Bounds from concavity in the spinless t–V model on a chain with pentagons and five sites per cell at n = 1/2

Spinless fermions move on an infinite one-dimensional lattice with sites A, B, C, D and E in each cell. Each cell's bonds, with the far end's cell offset in brackets, are of four types:
  α: A–B
  β: A–D, B–C
  γ: A–E, E–B(1)
  δ: B–C(1), D–A(1)
Coordination numbers are 4 for A and B, and 2 for C, D and E.

  H = Σ_bonds [−t T_ij + V q_i q_j],

with T_ij = c†_i c_j + h.c. and q_i = n_i − ½. Here t = 1 and V = −0.5. There are n = 1/2 fermions per site, or 5/2 per cell, and e is the ground-state energy per site. What do energy bounds at other values of V prove about w = ⟨∂H/∂V⟩ per site, in any ground state at V = −0.5?

Bounds on e and w are rounded outwards (lower ones down, upper ones up), and a tiny safety margin can shift even round values. Gaps come from the printed numbers.

Here w = 0.2⟨q_i q_j on α bonds⟩ + 0.4⟨q_i q_j on β bonds⟩ + 0.4⟨q_i q_j on γ bonds⟩ + 0.4⟨q_i q_j on δ bonds⟩, averaged over equivalent terms. The ground state at V = −0.5 is a trial state at any other V, so e(V) ≤ e(−0.5) + (V + 0.5)w. A lower bound at a larger V therefore limits w from below, and one at a smaller V from above.

Lower bounds come from Anderson's argument. In a symmetry-averaged state equivalent terms have equal means, so one cell of H − μ Σ q_i has the same mean as any cluster operator h with the same total coefficient for each type of term. That mean is at least the lowest level of h over all particle numbers. The equivalent sites are A ~ B and C ~ D. The coefficients are optimized on the sites A0 E0 A1 B1 C1 C2, and then on A0 B0 D0 E0 A1 B1 C1 D1 E1 A2 B2 C2 C3, in 4 s a point. Sites are named by position, so B1 is site B of cell 1. Upper bounds are from matrix-product states of bond dimension up to 56. The gap between the two is given relative to the energy that the upper bound gains over uncorrelated sites, filled at random. These have energy 0.

At V = −0.5, with sites numbered from 1 as listed, the coefficients on six sites, at μ = 0, round to
  h = −T_34 − 2 T_45 − 0.11 T_12 − 1.89 T_24 − 2 T_46 − 0.5 q_3 q_4 − q_4 q_5 − 0.21 q_1 q_2 − 0.79 q_2 q_4 − q_4 q_6.
With 0, 1, 2, … fermions the lowest levels are about −0.88, −3.407, −3.408, −3.386, −3.408, −3.407, −0.88. The proved minimum gives e ≥ −3.4085/5 = −0.6817.

At V = −1, the coefficients on six sites, at μ = 0, round to
  h = −T_34 − 2 T_45 − 0.35 T_12 − 1.65 T_24 − 2 T_46 − q_3 q_4 − 2 q_4 q_5 − 0.65 q_1 q_2 − 1.35 q_2 q_4 − 2 q_4 q_6.
The levels are about −1.75, −3.299, −3.295, −3.20, −3.295, −3.299, −1.75. The proved minimum gives e ≥ −3.2986/5 ≥ −0.6598. A separate certificate, not shown, has less rounded coefficients, and its own minimum over all particle numbers gives −0.6594.

The table's other lower bounds, including all those on 13 sites, come from separate certificates that are not shown. Unless stated otherwise, what follows uses the better lower bound in each row.
V | lower bound, 6 sites | lower bound, 13 sites | upper bound | gap
−2 | −0.7001 | −0.7001 | – | –
−1.5 | −0.6584 | −0.6156 | – | –
−1 | −0.6594 | −0.6327 | −0.6163 | 2.7%
−0.75 | −0.6682 | −0.6471 | – | –
−0.5 | −0.6817 | −0.6641 | −0.6465 | 2.7%
−0.375 | −0.6900 | −0.6734 | – | –
−0.25 | −0.6993 | −0.6835 | −0.6654 | 2.7%
−0.125 | −0.7097 | −0.6940 | – | –
0 | −0.7212 | −0.7052 | – | –

The chords from V = −0.5 are:
  to −2: w ≤ (−0.6465 + 0.7001)/1.5 ≤ 0.036
  to −1.5: w ≤ (−0.6465 + 0.6156) ≤ −0.030
  to −1: w ≤ (−0.6465 + 0.6327)/0.5 ≤ −0.027
  to −0.75: w ≤ (−0.6465 + 0.6471)/0.25 ≤ 0.003
  to −0.375: w ≥ (−0.6734 + 0.6465)/0.125 ≥ −0.216
  to −0.25: w ≥ (−0.6835 + 0.6465)/0.25 ≥ −0.148
  to −0.125: w ≥ (−0.6940 + 0.6465)/0.375 ≥ −0.127
  to 0: w ≥ (−0.7052 + 0.6465)/0.5 ≥ −0.118
So −0.118 ≤ w ≤ −0.030, from V = 0 and −1.5. The trial state has −0.071 (uncertified). With six sites the range is −0.150 to 0.012. The short chord to −0.375 is not the best, and over so small a step the gap 0.0176 amounts to 0.14 in w.

At V = −1 the best chords go to −0.125 and −1.5: w ≥ (−0.6940 + 0.6163)/0.875 ≥ −0.089 and w ≤ (−0.6163 + 0.6156)/0.5 ≤ −0.001, against −0.052 in the trial state.
At V = −0.25 the best chords go to 0 and −1: w ≥ (−0.7052 + 0.6654)/0.25 ≥ −0.160 and w ≤ (−0.6654 + 0.6327)/0.75 ≤ −0.043, against −0.078 in the trial state.
These two ranges overlap, so they do not prove that w changes at all. Concavity also fills in the table: e(−0.4375) is at least the average of −0.6641 and −0.6734, so at least −0.6688, and at most −0.6465 + 0.0625 × (−0.030) ≤ −0.6483.